Stability against breakup of charges (−1, +4, −1, −2) of masses (3, 2, 1, 1)

Four point charges move in continuous three-dimensional space, with H = Σ pᵢ²/2mᵢ + Σᵢ<ⱼ qᵢqⱼ/rᵢⱼ and ħ = 1. Particles 1 to 4 have charges −1, +4, −1, −2 and masses 3, 2, 1, 1. E is the bottom of the spectrum, at zero total momentum. Labels such as 12 name groups of particles. Is there a bound state, and by how much?

All bounds are rounded outwards (lower ones down, upper ones up). Percentages come from the printed numbers and, except the first trial function's, are rounded down.

By the HVZ theorem the continuum starts at the lowest breakup into two fragments. A trial energy proves binding only against lower bounds on those. A fragment with no attraction counts as 0, and a pair with attraction −g/r and ν = 1/mᵢ + 1/mⱼ has −g²/(2ν). Triples are bounded below by a verified local energy (Barta) or by their pairs. Upper bounds come from Gaussians or from their own breakups. Rounded outwards:
12: g = 4, ν = 5/6, energy −9.6
23: g = 4, ν = 1.5, energy [−5.3334, −5.3333]
24: g = 8, ν = 1.5, energy [−21.3334, −21.3333]
123: [−13.3135, −13.2898], at least 38% below its pair 12
124: [−25.6186, −25.5699], at least 19% below its pair 24
234: [−23.1028, −23.0632], at least 8.1% below its pair 24

The breakups are:
fragments | their charges | energy
124 + 3 | +1, −1 | [−25.6186, −25.5699]
234 + 1 | +1, −1 | [−23.1028, −23.0632]
13 + 24 | −2, +2 | [−21.3334, −21.3333]
123 + 4 | +2, −2 | [−13.3135, −13.2898]
12 + 34 | +3, −3 | −9.6
14 + 23 | −3, +3 | [−5.3334, −5.3333]
134 + 2 | −4, +4 | 0
The lowest is 124 + 3. If the lowest breakup has oppositely charged fragments, their 1/r tail binds them. Here every breakup is of that type. So the system is bound whatever a trial function gives.

A first trial function is exp(−Σ aᵢⱼrᵢⱼ²), with a₁₂ = 3.3, a₂₃ = 0.16, a₂₄ = 7.4 and the rest zero. Its kinetic energy is (3/2)Σaν ≈ (3/2)(3.3 × 5/6 + 0.16 × 1.5 + 7.4 × 1.5) ≈ 21.14. Each ⟨1/r⟩ is √(8/(πΩ)), where Ω is the pair's resistance in a network of conductances aᵢⱼ: Ω₁₂ = 0.3030, Ω₁₃ = 6.553, Ω₁₄ = 0.4382, Ω₂₃ = 6.250, Ω₂₄ = 0.1351, Ω₃₄ = 6.385. The potential energy is −4 × 2.899 + 0.6234 + 2 × 2.411 − 4 × 0.6383 − 8 × 4.342 + 2 × 0.6315 ≈ −42.18. The total, about −21.04, is 18% short of −25.6186.

Sums of such Gaussians, with every aᵢⱼ locally optimized as a random search adds terms, under a growing cap on their widths, give in ball arithmetic the upper bounds U. Margins are relative, and rounded down.
Gaussians | U | margin below −25.6186 | below −25.5699 (no proof) | seconds
1 | −21.42 | −16.4% | −16.3% | 0.02
3 | −24.96 | −2.58% | −2.39% | 0.1
8 | −25.84 | 0.864% | 1.05% | 0.4
20 | −26.0565 | 1.70% | 1.90% | 1.3
60 | −26.1295 | 1.99% | 2.18% | 3.3
200 | −26.1360 | 2.01% | 2.21% | 15

U first passes −25.6186 with eight Gaussians. The system is bound, by at least 0.517. A separate splitting of H into triples gives E ≥ −26.393, so the binding energy is at most 0.824.

In the last trial state (⟨1/r⟩ is rounded so as to raise the energy, and ⟨r⟩ is uncertified):
pairs | qᵢqⱼ | ⟨1/r⟩ | ⟨r⟩ | ⟨r⟩ of the pair alone
12 | −4 | 4.0014 | 0.391 | 0.313
13 | +1 | 1.0564 | 1.40 | –
14 | +2 | 2.7933 | 0.483 | –
23 | −4 | 1.1809 | 1.37 | 0.563
24 | −8 | 5.0416 | 0.302 | 0.281
34 | +2 | 1.0741 | 1.40 | –